A ladder of bounds on the lowest ¹Σ⁺ and ³Σ⁺ levels of LiHe₂⁵⁺ (line with spacings R and 2R, R = 1 bohr)

Two electrons move in the continuum around fixed nuclei: He(1), Li and He(2) lie on a line in that order, with spacings R and 2R, where R = 1. In atomic units Ĥ = h₁ + h₂ + 1/r₁₂, with h = −∇²/2 − 2/r_He(1) − 3/r_Li − 2/r_He(2). Energies omit the nuclear repulsion, 6/1 + 6/2 + 4/3 ≈ 10.333. The point group is C∞v, of whose rotations about the z axis only multiples of 45° are used to sort the states. In each of the sectors ¹Σ⁺ (totally symmetric) and ³Σ⁺, the levels are E₀ ≤ E₁ ≤ …, with each multiplet counted once. Enclose E₀.

Bounds are rounded outwards (lower ones and ρ down, upper ones up). Percentage gaps come from the printed numbers.

The simplest bound unites the centres. With the hydrogen-like g_A = −∇²/2 − 7/r_A, h = (2/7)g_He(1) + (3/7)g_Li + (2/7)g_He(2), so dropping the repulsion and filling each g's shells gives at least −49 for singlets (1s²) and −30.625 for triplets (1s 2s). The states of h below −1.28 are counted by the eigenvalues above 1 of its Birman–Schwinger kernel. Expanding that in 1950 Sturmians, with a bound on the rest, shows that eigenvalue number 26 is at most 0.982, so there are only 25: 9×σ + 5×π + 2×δ + φ. Gaussian orbitals |i⟩ approximate those, and δ + 5×σ + 3×π more allow for correlation. Bounds on their residuals prove h ≥ Σ eᵢ|i⟩⟨i| − 1.28(1 − P), where P projects on all 38. These are the main ones used below, with their radius about the centre of charge, their mean inverse distance from each kind of centre (which shows where they sit) and their e:

orbital | √⟨r²⟩ | ⟨1/r_He(1)⟩ | ⟨1/r_Li⟩ | ⟨1/r_He(2)⟩ | e
1σ | 0.713 | 1.18 | 2.90 | 0.48 | −7.603
2σ | 1.35 | 2.03 | 1.23 | 0.44 | −4.882
3σ | 1.73 | 0.48 | 0.66 | 1.85 | −4.208
4σ | 1.7 | 0.58 | 0.90 | 0.76 | −2.937
5σ | 2.0 | 0.70 | 0.70 | 0.58 | −2.277
6σ | 2.6 | 0.74 | 0.57 | 0.36 | −2.096

¹Σ⁺ has 14·15/2 (σ⊗σ) + 8·9/2 (π⊗π) + 3·4/2 (δ⊗δ) + 1·2/2 (φ⊗φ) = 148 configurations. ³Σ⁺ has 14·13/2 (σ⊗σ) + 8·7/2 (π⊗π) + 3·2/2 (δ⊗δ) = 122 configurations. Without repulsion a configuration has its bare energy, the sum of its e. A state with an electron outside P is only known to lie above −7.603 − 1.28 = −8.883, a ceiling on every bound from these orbitals. Bazley's projection restores part of the repulsion: by Cauchy–Schwarz, 1/r₁₂ is at least the operator that is (Q r₁₂ Q)⁻¹ on a set Q of configurations and 0 elsewhere, so that replacement lowers every level.

Alone in Q, a configuration is lifted by 1/⟨r₁₂⟩, which is less than its true ⟨1/r₁₂⟩, while the others stay at their bare energies. The lowest few are:

sector | configuration | bare | ⟨r₁₂⟩ | bare + 1/⟨r₁₂⟩ | ⟨1/r₁₂⟩
¹Σ⁺ | (1σ)² | −7.603 − 7.603 = −15.206 | 0.7478 | −13.87 | 1.82
¹Σ⁺ | 1σ 2σ | −7.603 − 4.882 = −12.485 | 1.045 | −11.53 | 1.31
¹Σ⁺ | 1σ 3σ | −7.603 − 4.208 = −11.811 | 2.028 | −11.32 | 0.615
¹Σ⁺ | 1σ 4σ | −7.603 − 2.937 = −10.540 | 1.724 | −9.96 | 0.832
¹Σ⁺ | 1σ 5σ | −7.603 − 2.277 = −9.880 | 1.933 | −9.36 | 0.701
³Σ⁺ | 1σ 2σ | −7.603 − 4.882 = −12.485 | 1.283 | −11.71 | 0.899
³Σ⁺ | 1σ 3σ | −7.603 − 4.208 = −11.811 | 2.043 | −11.32 | 0.548
³Σ⁺ | 1σ 4σ | −7.603 − 2.937 = −10.540 | 1.763 | −9.97 | 0.676
³Σ⁺ | 1σ 5σ | −7.603 − 2.277 = −9.880 | 1.952 | −9.37 | 0.646
³Σ⁺ | 1σ 6σ | −7.603 − 2.096 = −9.699 | 2.350 | −9.27 | 0.508

With Q made of all configurations of the lowest orbitals (25 s in all), each sector's first two levels are bounded as follows:

orbitals | size of Q in ¹Σ⁺ | E₀ ≥ | E₁ ≥ | size of Q in ³Σ⁺ | E₀ ≥ | E₁ ≥
1 | 1 | −13.869 | −12.485 | 0 | −12.485 | −11.811
2 | 3 | −13.839 | −11.811 | 1 | −11.811 | −11.706
3 | 6 | −13.823 | −11.520 | 3 | −11.702 | −11.304
5 | 7 | −13.815 | −11.520 | 3 | −11.702 | −11.304
8 | 13 | −13.782 | −11.513 | 7 | −11.691 | −11.298
12 | 25 | −13.775 | −11.489 | 16 | −11.676 | −11.287
18 | 47 | −13.763 | −11.486 | 34 | −11.674 | −11.285
25 | 64 | −13.761 | −11.483 | 47 | −11.672 | −11.284
31 | 94 | −13.726 | −11.461 | 73 | −11.658 | −11.273
38 | 148 | −13.650 | −11.436 | 122 | −11.635 | −11.268

For a normalized ψ of K symmetrized correlated Gaussians, λ = ⟨Ĥ⟩ is an upper bound and r = (Ĥ − λ)ψ is the residual. If λ < ρ ≤ E₁, then (Ĥ − E₀)(Ĥ − ρ) ≥ 0, which gives Temple's E₀ ≥ λ − ‖r‖²/(ρ − λ). Even with half its kinetic energy, h is certified to stay above −13.3. So with T the electrons' kinetic energy and any s > 0, Ĥ + c ≥ (T + s)/2 for c = 26.6 + s/2. Dividing the product by Ĥ + c discounts the residual's short wavelengths, and gives the weighted bound E₀ ≥ λ − μ(ρ + c)/(ρ − λ) for a certified μ ≥ 2⟨r|(T + s)⁻¹|r⟩. Both norms are rounded up far enough to cover the rounding of λ.

¹Σ⁺ has ρ = −11.436, s = 5 and c = 29.1:

K | λ | ‖r‖² | μ | Temple's bound | weighted bound | seconds
4 | −13.400 | 26.2 | 0.220 | −26.8 | −15.379 | 0.09
8 | −13.489 | 18.4 | 0.0797 | −22.46 | −14.175 | 0.2
16 | −13.517 | 12.1 | 0.0196 | −19.34 | −13.684 | 0.4
32 | −13.5254 | 5.43 | 0.00318 | −16.13 | −13.5523 | 1.1
64 | −13.52663 | 2.05 | 0.000417 | −14.508 | −13.53016 | 2.7
128 | −13.526778 | 0.738 | 3.46×10⁻⁵ | −13.880 | −13.527071 | 8.2
256 | −13.5267894 | 0.335 | 3.60×10⁻⁶ | −13.688 | −13.5268199 | 29

In the last row ρ − λ = 2.0907894, so the weighted bound subtracts 3.60×10⁻⁶·17.664/2.0907894 ≤ 0.0000305.

³Σ⁺ has ρ = −11.268, s = 5 and c = 29.1:

K | λ | ‖r‖² | μ | Temple's bound | weighted bound | seconds
4 | −11.384 | 23.9 | 0.248 | −217.5 | −49.508 | 0.08
8 | −11.515 | 20.0 | 0.123 | −92.5 | −20.395 | 0.2
16 | −11.579 | 13.4 | 0.0601 | −54.7 | −15.025 | 0.5
32 | −11.607 | 7.25 | 0.0129 | −33.0 | −12.286 | 1.0
64 | −11.6123 | 2.77 | 0.00154 | −19.66 | −11.6921 | 2.7
128 | −11.61296 | 1.43 | 0.000149 | −15.76 | −11.62067 | 8.1
256 | −11.613015 | 0.496 | 1.43×10⁻⁵ | −13.06 | −11.613755 | 30

In the last row ρ − λ = 0.345015, so the weighted bound subtracts 1.43×10⁻⁵·17.832/0.345015 ≤ 0.000740.

Here are the lower bounds together. In brackets is each one's gap to the best upper bound, relative to the ionization energy (the ion's ground energy, from a separate trial function, less this level's upper bound: −7.596 + 13.526 = 5.930 for ¹Σ⁺, −7.596 + 11.613 = 4.017 for ³Σ⁺).

method | ¹Σ⁺ | ³Σ⁺
united centres | −49 (598%) | −30.625 (473%)
bare | −15.206 (28%) | −12.485 (22%)
Bazley, one configuration | −13.869 (5.8%) | −11.811 (4.9%)
Bazley, 38 orbitals | −13.650 (2.1%) | −11.635 (0.55%)
Temple | −13.688 (2.7%) | −13.06 (36%)
weighted | −13.5268199 (0.00051%) | −11.613755 (0.018%)
E₀ ∈ | [−13.5268199, −13.5267894] | [−11.613755, −11.613015]

³Σ⁺ − ¹Σ⁺ is in [1.9130344, 1.9138049], and the first row whose bound on ³Σ⁺ proves that order is "bare". Adding at least 10.333 for the centres puts ¹Σ⁺ above −3.194, at least 4.028 above separated ground-state Li⁺ + He²⁺ + He²⁺ (at most −(3 − 5/16)² ≤ −7.222, by a screened 1s² trial function). Adding at least 10.333 for the centres puts ³Σ⁺ above −1.281, at least 5.219 above separated ground-state Li²⁺ + He⁺ + He²⁺ (−9/2 − 2 = −6.5). The lowest triplet is ³Σ⁺, as the same methods give ³Π ≥ −10.223, ³Δ ≥ −9.128 and at least −8.883 in every other sector. The last trial functions have these means, which are not bounds (Σ runs over the electrons, and equivalent centres are averaged):

state | kinetic energy | r₁₂ | 1/r₁₂ | Σ1/r_He(1) | Σ1/r_Li | Σ1/r_He(2)
¹Σ⁺ | 7.348 | 0.874 | 1.521 | 2.493 | 5.176 | 0.941
³Σ⁺ | 7.401 | 1.45 | 0.810 | 2.931 | 3.915 | 1.109